The third gap of the optical superlattice 0.6 cos 2x − 1.5 cos 6x − 0.6 cos 8x

An atom on the infinite line has H = −d²/dx² + V with V = 0.6 cos 2x − 1.5 cos 6x − 0.6 cos 8x, of period π, in recoil units. Bound the gap between bands 3 and 4.

Bounds are rounded outwards (lower ones down, upper ones up). Percentages, and bounds on the gap for this V, come from the printed numbers.

V is even, so by Floquet theory gap n lies between the levels aₙ and bₙ that grow out of cos nx and sin nx. Here they are a₃ and b₃, of antiperiod π. Subdividing the period proves V ≥ v = −1.62, against −2.7 from the amplitudes alone.

a₃ is the second level among cos x, cos 3x, cos 5x, …, where
V cos x = 0.3 cos x + 0.3 cos 3x − 0.75 cos 5x − 1.05 cos 7x − 0.3 cos 9x
V cos 3x = 0.3 cos x − 0.75 cos 3x − 0.75 cos 9x − 0.3 cos 11x
V cos 5x = −0.75 cos x + 0.3 cos 7x − 0.75 cos 11x − 0.3 cos 13x
Twice the mean of f(H − E)g, for f and g up to cos 5x, is the matrix

  [1.3 − E, 0.3, −0.75]
  [0.3, 8.25 − E, 0]
  [−0.75, 0, 25 − E]

At E = 8.263 its pivots in Gaussian elimination (exact in sign) are −6.96, −7.45×10⁻⁵ and 30.8. As two are negative, min–max gives a₃ < 8.263. On the omitted waves H − E ≥ q² + v − E, where q ≥ 7 is the wave number. So the Schur complement is at least the matrix minus Σ uuᵀ/(q² + v − E), with u each wave's column of couplings. For the lower bound take E = 8.253:

omitted | u | denominator
cos 7x | (−1.05, 0, 0.3) | 49 − 1.62 − 8.253 = 39.127
cos 9x | (−0.3, −0.75, 0) | 81 − 1.62 − 8.253 = 71.127
cos 11x | (0, −0.3, −0.75) | 121 − 1.62 − 8.253 = 111.127
cos 13x | (0, 0, −0.3) | 169 − 1.62 − 8.253 = 159.127

The entries that change are
(1, 1): −6.953 − 1.1025/39.127 − 0.09/71.127 ≈ −6.982443
(1, 2): 0.3 − 0.225/71.127 ≈ 0.296837
(1, 3): −0.75 + 0.315/39.127 ≈ −0.741949
(2, 2): −0.003 − 0.5625/71.127 − 0.09/111.127 ≈ −0.011718
(2, 3): 0 − 0.225/111.127 ≈ −0.002025
(3, 3): 16.747 − 0.09/39.127 − 0.5625/111.127 − 0.09/159.127 ≈ 16.739072

The pivots become −6.98, 0.000901 and 15.6. As only one is negative, a₃ ≥ 8.253.

b₃ is the second level among sin x, sin 3x, sin 5x, …, where
V sin x = −0.3 sin x + 0.3 sin 3x + 0.75 sin 5x − 0.45 sin 7x − 0.3 sin 9x
V sin 3x = 0.3 sin x + 0.75 sin 3x + 0.6 sin 5x − 0.75 sin 9x − 0.3 sin 11x
V sin 5x = 0.75 sin x + 0.6 sin 3x + 0.3 sin 7x − 0.75 sin 11x − 0.3 sin 13x
Up to sin 5x the matrix is

  [0.7 − E, 0.3, 0.75]
  [0.3, 9.75 − E, 0.6]
  [0.75, 0.6, 25 − E]

At E = 9.735 its pivots are −9.04, 0.0250 and −0.317. As two are negative, b₃ < 9.735. For the lower bound take E = 9.725:

omitted | u | denominator
sin 7x | (−0.45, 0, 0.3) | 49 − 1.62 − 9.725 = 37.655
sin 9x | (−0.3, −0.75, 0) | 81 − 1.62 − 9.725 = 69.655
sin 11x | (0, −0.3, −0.75) | 121 − 1.62 − 9.725 = 109.655
sin 13x | (0, 0, −0.3) | 169 − 1.62 − 9.725 = 157.655

The entries that change are
(1, 1): −9.025 − 0.2025/37.655 − 0.09/69.655 ≈ −9.031670
(1, 2): 0.3 − 0.225/69.655 ≈ 0.296770
(1, 3): 0.75 + 0.135/37.655 ≈ 0.753585
(2, 2): 0.025 − 0.5625/69.655 − 0.09/109.655 ≈ 0.016104
(2, 3): 0.6 − 0.225/109.655 ≈ 0.597948
(3, 3): 15.275 − 0.09/37.655 − 0.5625/109.655 − 0.09/157.655 ≈ 15.266909

The pivots become −9.03, 0.0259 and 0.332. As only one is negative, b₃ ≥ 9.725.

So 1.462 ≤ b₃ − a₃ ≤ 1.482. With other numbers of waves in each sector:

waves | a₃ | b₃ | uncertainty/gap | time
2 | [8.2538, 8.2630] | [9.722, 9.760] | 3.2% | 2 ms
3 | [8.2538, 8.2629] | [9.7255, 9.7345] | 1.2% | 2 ms
4 | [8.2538, 8.2629] | [9.7255, 9.7345] | 1.2% | 2 ms
5 | [8.25403, 8.25484] | [9.72576, 9.72642] | 0.10% | 2 ms
6 | [8.25405046, 8.25405088] | [9.7257751, 9.7257766] | 0.00013% | 2 ms

The gap therefore lies in [1.47172422, 1.47172614]. Against b₃ ≈ 9.725775 (from a more precise calculation), the upper bound from three waves, 9.734485, is 0.008710 too high and the lower one, 9.725558, is 0.000217 too low. Using the smallest denominator throughout would leave it 0.008488 too low. Aronszajn's projection of V − v on the same waves leaves it 0.000176 too low.

Perturbatively, a₃ − b₃ is about twice the amplitude for scattering from wave number −3 to 3. Keeping only forward steps:
−3 → −1 → 1 → 3: 0.3×0.3×0.3/(8×8) ≈ 0.000422
−3 → 3: −0.75
Twice their sum is about −1.50, which is 1.02 times the true value.

Changing one amplitude:

amplitude of cos 8x | a₃ − b₃
0.6 | [−1.52, −1.51]
0 | [−1.50, −1.49]
−0.3 | [−1.49, −1.48]
−0.6 | [−1.48, −1.47]
−1.2 | [−1.45, −1.44]
−1.8 | [−1.43, −1.42]